Is there a gap in a chain of 4 species with biased exchange?

Each site of an infinite chain has the states |0⟩, |1⟩, |2⟩, |3⟩, and H = Σhᵢ, where hᵢ acts on 2 consecutive sites as P₁ + 3P₂ + P₃ + 2P₄ + P₅, with orthogonal projectors on
P₁: 2|02⟩ − 3|20⟩
P₂: |03⟩ − 2|30⟩
P₃: |12⟩ − 4|21⟩
P₄: |13⟩ − 4|31⟩
P₅: |23⟩ − 4|32⟩
Bound Δ, the infimum of the positive spectrum over all finite defects and domain walls between zero-energy states.

All bounds are rounded outwards (lower ones down, upper ones up). The factor after “at least” comes from the printed bounds, and is rounded down.

The moves conserve the counts N(1), N(2) and N(3). Up to period 3, the repeating patterns on which no term acts are 0, 1, 2, 3, 01, 001 and 011.

Upper bounds. H maps a finite defect in such patterns only to other shapes and positions of it, and any positive level among these is at least Δ (z is the Bloch phase per step, tried at ±1). A search of hundreds of defects for low levels gave these examples:
- …000 3 000… only hops, in steps of 1. On it 5H = 15 − 6z − 6z⁻¹. At z = 1 this is 3/5.
- …111 2 111… only hops, in steps of 1. On it 17H = 17 − 4z − 4z⁻¹. At z = 1 this is 9/17.
- …000 2 000… only hops, in steps of 1. On it 13H = 13 − 6z − 6z⁻¹. At z = 1 this is 1/13.

On 3 sites, h₁+h₂ splits the strings on which it acts into connected classes. Those with the lowest nonzero levels are:
002 020 200 (and 1 more with this spectrum): [[4,−6,0], [−6,13,−6], [0,−6,9]]/13, eigenvalues 0, 7/13, 19/13
012 021 201: [[13,−52,0], [−52,276,−102], [0,−102,153]]/221, characteristic polynomial x(221x² − 442x + 157), eigenvalues 0, 0.462, 1.54
023 032 203 230 302 320: [[405,−260,−510,0,0,0], [−260,1703,0,0,−1326,0], [−510,0,1428,−1326,0,0], [0,0,−1326,2717,0,−260], [0,−1326,0,0,2992,−510], [0,0,0,−260,−510,1805]]/1105, eigenvalues 0, 0.701, 0.869, 1.63, 3.24, …
102 120 210: [[68,−102,0], [−102,166,−52], [0,−52,208]]/221, characteristic polynomial x(221x² − 442x + 212), eigenvalues 0, 0.798, 1.20
112 121 211 (and 3 more with this spectrum): [[1,−4,0], [−4,17,−4], [0,−4,16]]/17, eigenvalues 0, 13/17, 21/17
123 132 213 231 312 321: [[2,−4,−4,0,0,0], [−4,18,0,0,−8,0], [−4,0,18,−8,0,0], [0,0,−8,33,0,−4], [0,−8,0,0,33,−4], [0,0,0,−4,−4,32]]/17, characteristic polynomial x(289x² − 867x + 530)(289x³ − 1445x² + 2264x − 1092), eigenvalues 0, (51 − √481)/34, 0.942, 1.70, (51 + √481)/34, …

Lower bounds. Let εₘ be the least nonzero level of m consecutive terms with open ends. Terms more than 1 apart commute, so their products are ≥ 0, and ‖h‖ ≤ 3. Squaring the block and adding its translates, as Knabe did, then gives Δ ≥ (mεₘ − 3)/(m − 1), which no length below makes positive. A semidefinite program also finds a γ for which H² − γH splits into positive m-term pieces and positive distant products, so Δ ≥ γ.
m | largest matrix | εₘ ≥ | in the class of | unknowns in the program | γ | seconds
2 | 6 | 0.4618 | 012 | 5 | 0.0769230 | 0.07
3 | 12 | 0.2910 | 0012 | – | not run | 0.04
4 | 30 | 0.2155 | 00012 | – | not run | 0.1
5 | 90 | 0.1749 | 000012 | – | not run | 0.3

A short certificate, checked exactly, is M = {h₁,h₂} + ΣᵢΣ_P aᵢ(P) g(P) Pᵢ ≥ 0, where h = Σg(P) P:
projector | g | a₁, a₂ | g − Σa
P₁ | 1 | 6/13, 6/13 | 1/13
P₂ | 3 | 3/2, 37/26 | 1/13
P₃ | 1 | 1/4, 35/52 | 1/13
P₄ | 2 | 1/2, 37/26 | 1/13
P₅ | 1 | 1/2, 11/26 | 1/13
The anticommutators have total weight 1 at distance 1, as in H², and farther terms commute and have products ≥ 0. So the translates of M add up to at most H² − (1/13)H, and Δ ≥ 1/13. On each class of connected states on which a term acts, M is
002 020 200 (and 1 more with this spectrum): [[24,−60,36], [−60,150,−90], [36,−90,54]]/169, eigenvalues 0 (×2), 228/169
003 030 300 (and 1 more with this spectrum): [[555,−1578,936], [−1578,4677,−3042], [936,−3042,2340]]/650, eigenvalues 0, 0.470, 11.2
012 021 201: eigenvalues 0, 0.00877, 1.71
013 031 301: [[370,−2104,1248], [−2104,12901,−8970], [1248,−8970,7956]]/2210, eigenvalues 0, 0.540, 9.06
023 032 203 230 302 320: eigenvalues 0, 0.0532, 0.126, 1.68, 5.78, …
102 120 210: eigenvalues 0, 0.104, 0.689
103 130 310: [[1887,−4086,1248], [−4086,8926,−3016], [1248,−3016,2080]]/2210, eigenvalues 0, 0.456, 5.38
112 121 211 (and 1 more with this spectrum): [[595,−2588,832], [−2588,11405,−4212], [832,−4212,3536]]/15028, eigenvalues 0, 0.116, 0.918
113 131 311 (and 1 more with this spectrum): [[629,−2724,832], [−2724,11949,−4212], [832,−4212,3536]]/3757, eigenvalues 0, 0.487, 3.80
123 132 213 231 312 321: eigenvalues 0, 0.110, 0.168, 1.36, 2.65, …
223 232 322 (and 1 more with this spectrum): [[187,−852,416], [−852,4045,−2548], [416,−2548,3536]]/7514, eigenvalues 0, 0.171, 0.863

The certificate meets the last defect's level, so Δ = 1/13 exactly. The level ε₅ exceeds Δ by a factor of at least 2.2.